The order of levels in a sextic-plus-octic potential in three dimensions

(a) A particle in three dimensions has H = −∇² + V with V = 4r⁸ − 4r⁶ (ħ²/2m = 1). Let E(n, ℓ) be the level with n radial nodes and angular momentum ℓ ≥ 0. Place E(1, 0) among the nodeless levels E(0, ℓ).
(b) Place E(1, 2) among the nodeless levels E(0, ℓ). The rest is as in (a).

Bounds are rounded outwards (lower ones down, upper ones up). Percentages come from the rounded numbers as printed.

(a) Sector ℓ = 0. Here ∇²ψ = ψ″ + 2ψ′/r, with weight r². Let ξ = P exp(−∫W dr) have one node. States that vanish at ξ's node form a subspace of codimension one, on which Barta's argument works on each side, so E(1, 0) ≥ inf U with U = Hξ/ξ = V + div W − W² + (2WP′ − ∇²P)/P and div W = W′ + 2W/r. W is chosen to cancel the pole, and primes mean d/dr. Take P = r² − 8/15 and W = 3r³/2 + 161r/80. Then
  2WP′ − ∇²P = 6r⁴ + 161r²/20 − 6 = (6r² + 45/4)(r² − 8/15)
  V + div W − W² = 4r⁸ − 25r⁶/4 − 483r⁴/80 + 22079r²/6400 + 483/80
  U = 4r⁸ − 25r⁶/4 − 483r⁴/80 + 60479r²/6400 + 1383/80
  U − 50/3 = (r² − 17/12)²(4r⁴ + 61r²/12 + 11/40) + r⁴/16 + 4673r²/172800 + 397/5760 ≥ 0
so E(1, 0) ≥ 50/3 > 16.66.

Take φ = e^(−2r²) and the orthogonal χ = (r² − 3/8)φ. Matrix elements are taken as (g, Hh) = ∫(g′h′ + Vgh). Averaging over the normalized φ², ⟨rⁿ⁺²⟩/⟨rⁿ⟩ = (n + 3)/8, so ⟨r²⟩ = 3/8, ⟨r⁴⟩ = 15/64, ⟨r⁶⟩ = 105/512, ⟨r⁸⟩ = 945/4096, ⟨r¹⁰⟩ = 10395/32768 and ⟨r¹²⟩ = 135135/262144. Then
  (φ, Hφ) = ⟨4r⁸ − 4r⁶ + 16r²⟩ = 945/1024 − 105/128 + 6 = 6249/1024
  (φ, Hχ) = ⟨4r¹⁰ − 11r⁸/2 + 3r⁶/2 + 16r⁴ − 14r²⟩ = 10395/8192 − 10395/8192 + 315/1024 + 15/4 − 21/4 = −1221/1024
  (χ, Hχ) = ⟨4r¹² − 7r¹⁰ + 57r⁸/16 + 247r⁶/16 − 28r⁴ + 49r²/4⟩ = 135135/65536 − 72765/32768 + 53865/65536 + 25935/8192 − 105/16 + 147/32 = 60963/32768
  ‖χ‖² = ⟨r⁴ − 3r²/4 + 9/64⟩ = 15/64 − 9/32 + 9/64 = 3/32
The Ritz values solve (E − 6249/1024)(E − 20321/1024) = 496947/32768, so E(0, 0) ≤ 13285/1024 − √((1759/256)² + 496947/32768) < 5.08 and E(1, 0) ≤ 13285/1024 + √((1759/256)² + 496947/32768) < 20.88.

Sector ℓ = 2, where ψ = r²f(r) times a harmonic and the weight is r⁶. Take f = (1 + 6r²)φ with φ = e^(−3r²), so that f′/φ = 6r − 36r³. Averaging over the normalized φ², ⟨rⁿ⁺²⟩/⟨rⁿ⟩ = (n + 7)/12, so ⟨r²⟩ = 7/12, ⟨r⁴⟩ = 7/16, ⟨r⁶⟩ = 77/192, ⟨r⁸⟩ = 1001/2304, ⟨r¹⁰⟩ = 5005/9216 and ⟨r¹²⟩ = 85085/110592. Then
  norm = ⟨36r⁴ + 12r² + 1⟩ = 63/4 + 7 + 1 = 95/4
  kinetic = ⟨1296r⁶ − 432r⁴ + 36r²⟩ = 2079/4 − 189 + 21 = 1407/4
  potential = ⟨144r¹² − 96r¹⁰ − 44r⁸ − 4r⁶⟩ = 85085/768 − 5005/96 − 11011/576 − 77/48 = 87395/2304
and E(0, 2) ≤ (1407/4 + 87395/2304)/(95/4) < 16.41.

Sector ℓ = 3, where ψ = r³f(r) times a harmonic and the weight is r⁸. Here H ≥ inf U with U = V + div W − W² and div W = W′ + 8W/r. For W = 5r⁴/3 + 25/12,
  div W = 20r³ + 50/(3r) and W² = 25r⁸/9 + 125r⁴/18 + 625/144
  U = 11r⁸/9 − 4r⁶ − 125r⁴/18 + 20r³ − 625/144 + 50/(3r)
  r(U − 67/3) = 11r⁹/9 − 4r⁷ − 125r⁵/18 + 20r⁴ − 3841r/144 + 50/3 = (r − 1)²[(r − 4/3)²(11r⁵/9 + 154r⁴/27 + 343r³/27 + 5012r²/243 + 28553r/1458 + 5) + 8(r − 7/8)² + 3151r/13122 + 4573/7488] + (5929/2496)(r − 51/77)² ≥ 0
so E(0, 3) ≥ 67/3 > 22.33.

So E(0, 2) < E(1, 0) < E(0, 3), with 16.66 ≤ E(1, 0) ≤ 20.88, a width of 30% of its numerical height above E(0, 0). Numerically (uncertified), E(1, 0) ≈ 18.721, E(0, 0) ≈ 4.696, E(0, 2) ≈ 15.867 and E(0, 3) ≈ 23.195.

(b) Sector ℓ = 2. Writing ψ = r²Yf(r), with Y a spherical harmonic, makes f a radial function in 7 dimensions, with ∇²f = f″ + 6f′/r and weight r⁶. States that vanish at ξ's node form a subspace of codimension one, on which Barta's argument works on each side, so E(1, 2) ≥ inf U with U = Hξ/ξ = V + div W − W² + (2WP′ − ∇²P)/P and div W = W′ + 6W/r. Take P = r² − 7/8 and W = 3r³/2 + 43r/16. Then
  2WP′ − ∇²P = 6r⁴ + 43r²/4 − 14 = (6r² + 16)(r² − 7/8)
  V + div W − W² = 4r⁸ − 25r⁶/4 − 129r⁴/16 + 1607r²/256 + 301/16
  U = 4r⁸ − 25r⁶/4 − 129r⁴/16 + 3143r²/256 + 557/16
  U − 34 = (r² − 3/2)²(4r⁴ + 23r²/4 + 91/512) + (5/512)(r² − 13/2)² ≥ 0
so E(1, 2) ≥ 34.

Take φ = r e^(−3r²) and the orthogonal χ = (r² − 3/4)φ. Averaging over the normalized φ², ⟨rⁿ⁺²⟩/⟨rⁿ⟩ = (n + 9)/12, so ⟨1/r²⟩ = 12/7, ⟨r²⟩ = 3/4, ⟨r⁴⟩ = 11/16, ⟨r⁶⟩ = 143/192, ⟨r⁸⟩ = 715/768, ⟨r¹⁰⟩ = 12155/9216 and ⟨r¹²⟩ = 230945/110592. Then
  (φ, Hφ) = ⟨4r⁸ − 4r⁶ + 36r² − 12 + 1/r²⟩ = 715/192 − 143/48 + 27 − 12 + 12/7 = 23465/1344
  (φ, Hχ) = ⟨4r¹⁰ − 7r⁸ + 3r⁶ + 36r⁴ − 51r² + 12 − 3/(4r²)⟩ = 12155/2304 − 5005/768 + 143/64 + 99/4 − 153/4 + 12 − 9/7 = −1807/1008
  (χ, Hχ) = ⟨4r¹² − 10r¹⁰ + 33r⁸/4 + 135r⁶/4 − 90r⁴ + 261r²/4 − 45/4 + 9/(16r²)⟩ = 230945/27648 − 60775/4608 + 7865/1024 + 6435/256 − 495/8 + 783/16 − 45/4 + 27/28 = 460441/96768
  ‖χ‖² = ⟨r⁴ − 3r²/2 + 9/16⟩ = 11/16 − 9/8 + 9/16 = 1/8
The Ritz values solve (E − 23465/1344)(E − 460441/12096) = 3265249/127008, so E(0, 2) ≤ 335813/12096 − √((4451/432)² + 3265249/127008) < 16.28 and E(1, 2) ≤ 335813/12096 + √((4451/432)² + 3265249/127008) < 39.25.

Sector ℓ = 4, where ψ = r⁴f(r) times a harmonic and the weight is r¹⁰. Take f = φ = r⁵ e^(−9r²/2), so that f′/φ = 5/r − 9r. Averaging over the normalized φ², ⟨rⁿ⁺²⟩/⟨rⁿ⟩ = (n + 21)/18, so ⟨1/r²⟩ = 18/19, ⟨r²⟩ = 7/6, ⟨r⁶⟩ = 4025/1944 and ⟨r⁸⟩ = 4025/1296. Then
  kinetic = ⟨81r² − 90 + 25/r²⟩ = 189/2 − 90 + 450/19 = 1071/38
  potential = ⟨4r⁸ − 4r⁶⟩ = 4025/324 − 4025/486 = 4025/972
and E(0, 4) ≤ 1071/38 + 4025/972 < 32.33.

Sector ℓ = 5, where ψ = r⁵f(r) times a harmonic and the weight is r¹². Here H ≥ inf U with U = V + div W − W² and div W = W′ + 12W/r. For W = 17r⁴/10 + 27/10,
  div W = 136r³/5 + 162/(5r) and W² = 289r⁸/100 + 459r⁴/50 + 729/100
  U = 111r⁸/100 − 4r⁶ − 459r⁴/50 + 136r³/5 − 729/100 + 162/(5r)
  r(U − 40) = 111r⁹/100 − 4r⁷ − 459r⁵/50 + 136r⁴/5 − 4729r/100 + 162/5 = (r − 1)²[(r − 3/2)²(111r⁵/100 + 111r⁴/20 + 5393r³/400 + 15206r²/675 + 4631r/225 + 264/25) + 1264r⁴/675 + 331r³/320] + 6(r − 6/5)² ≥ 0
so E(0, 5) ≥ 40.

So E(0, 4) < E(1, 2) < E(0, 5), with 34.00 ≤ E(1, 2) ≤ 39.25, a width of 24% of its numerical height above E(0, 2). Numerically (uncertified), E(1, 2) ≈ 37.696, E(0, 2) ≈ 15.867, E(0, 4) ≈ 31.559 and E(0, 5) ≈ 40.893.